Weighted Anderson clusters for a spin-(½, 3/2) Heisenberg strip with two sites, one pentagon and one hexagon per cell

Each cell n ∈ ℤ has spins aₙ and bₙ of lengths ½ and 3/2 (ħ = 1), and

H = Σₙ [1.5 (aₙ·bₙ + bₙ·aₙ₊₁) + aₙ·aₙ₊₂].

Bound the ground-state energy per cell, e, by sharing each coupling among its copies in a finite cluster, equally and then optimally.

Gaps come from the printed, rounded bounds.

If the translates of K add up to H, then e is at least K's lowest level. All bounds are verified and rounded outwards. On the consecutive sites a₁, b₁, a₂, b₂, a₃ (written a₁…a₃), equal shares give

K = (3/4) (a₁·b₁ + a₂·b₂ + b₁·a₂ + b₂·a₃) + a₁·a₃.

The sectors of K begin at −2.930 for total spin ½ (6 multiplets), −3.254 for 3/2 (8), −2.429 for 5/2 (7), −0.239 for 7/2 (4) and 2.5 for 9/2 (1). So e ≥ −3.254.

The lowest multiplet has ⟨a₁·b₁⟩ = −1.22 and ⟨a₂·b₂⟩ = −0.92; ⟨b₁·a₂⟩ = −0.92 and ⟨b₂·a₃⟩ = −1.22. To first order, moving part of a positive coupling to a copy with a higher mean raises the level. Optimizing and rounding gives

K = 0.4 a₁·b₁ + 1.1 a₂·b₂ + 1.1 b₁·a₂ + 0.4 b₂·a₃ + a₁·a₃.

The sectors of K begin at −2.528 for total spin ½, −3.045 for 3/2, −3.008 for 5/2, −1.386 for 7/2 and 2.5 for 9/2. So e ≥ −3.045. This cluster's −3.036 in the table below uses the shares before rounding.

Matrix-product states of bond dimension χ give e ≤ −2.825 (χ = 2), −2.828 (χ = 4), −2.834 (χ = 8) and −2.835 (χ = 16 to 48). For 6 of the 9 clusters tried, picked by their results, the table has the lower bound with equal shares, that level's total spin, and the bound with optimized shares. A gap is the distance to −2.835 as a fraction of |e| ≈ 2.835.

cluster | spins | states | equal shares | total spin | gap | optimized | gap | time
a₁…a₃ | 5 | 128 | −3.254 | 3/2 | 15% | −3.036 | 7.1% | 0.03 s
a₁…b₃ | 6 | 512 | −3.067 | 3 | 8.2% | −2.987 | 5.4% | 0.08 s
a₁…a₄ | 7 | 1024 | −3.118 | 5/2 | 10% | −2.904 | 2.4% | 0.1 s
a₁…b₄ | 8 | 4096 | −2.987 | 4 | 5.4% | −2.886 | 1.8% | 0.5 s
a₁…a₅ | 9 | 8192 | −3.041 | 7/2 | 7.3% | −2.872 | 1.3% | 0.9 s
b₁…b₅ | 9 | 16384 | −2.899 | 5/2 | 2.3% | −2.865 | 1.1% | 8 s

So −2.865 ≤ e ≤ −2.835. The lower bound comes from the row b₁…b₅, by a separate certificate that is not printed. On a₁…a₄ optimizing gains 0.214. With the rest kept equal, reweighting aₙ·bₙ and bₙ·aₙ₊₁ alone recovers over 99.9% of the unrounded gain; aₙ·aₙ₊₂ alone, under 0.1%.

On b₁…b₅, the rounded shares below, listed from left to right, prove e ≥ −2.866. This cluster's −2.865 in the table above uses the shares before rounding. At the optimum, some state of the lowest level gives all copies of a term one mean. The means are uncertified.

term | copies' means at equal shares | new shares | common mean at the optimum | trial state
aₙ·bₙ | −0.91, −0.81, −0.94, −1.01 | 0.23, 0.58, 0.53, 0.16 | −0.948 | −0.973
bₙ·aₙ₊₁ | −1.01, −0.94, −0.81, −0.91 | 0.16, 0.53, 0.58, 0.23 | −0.948 | −0.973
aₙ·aₙ₊₂ | −0.15, −0.15 | 0.5, 0.5 | −0.022 | 0.085

With coupling J on aₙ·aₙ₊₂, the cluster a₁…a₃ has these rounded best shares. The upper bounds use χ ≤ 16.

J | equal-share bound | shares of aₙ·bₙ | bₙ·aₙ₊₁ | e ≥ | e ≤
0.25 | −3.276 | 0.12, 1.38 | 1.38, 0.12 | −2.960 | −2.917
0.5 | −3.258 | 0.25, 1.25 | 1.25, 0.25 | −2.971 | −2.886
1.5 | −3.310 | 0.5, 1 | 1, 0.5 | −3.196 | −2.803
2 | −3.438 | 0.6, 0.9 | 0.9, 0.6 | −3.397 | −2.870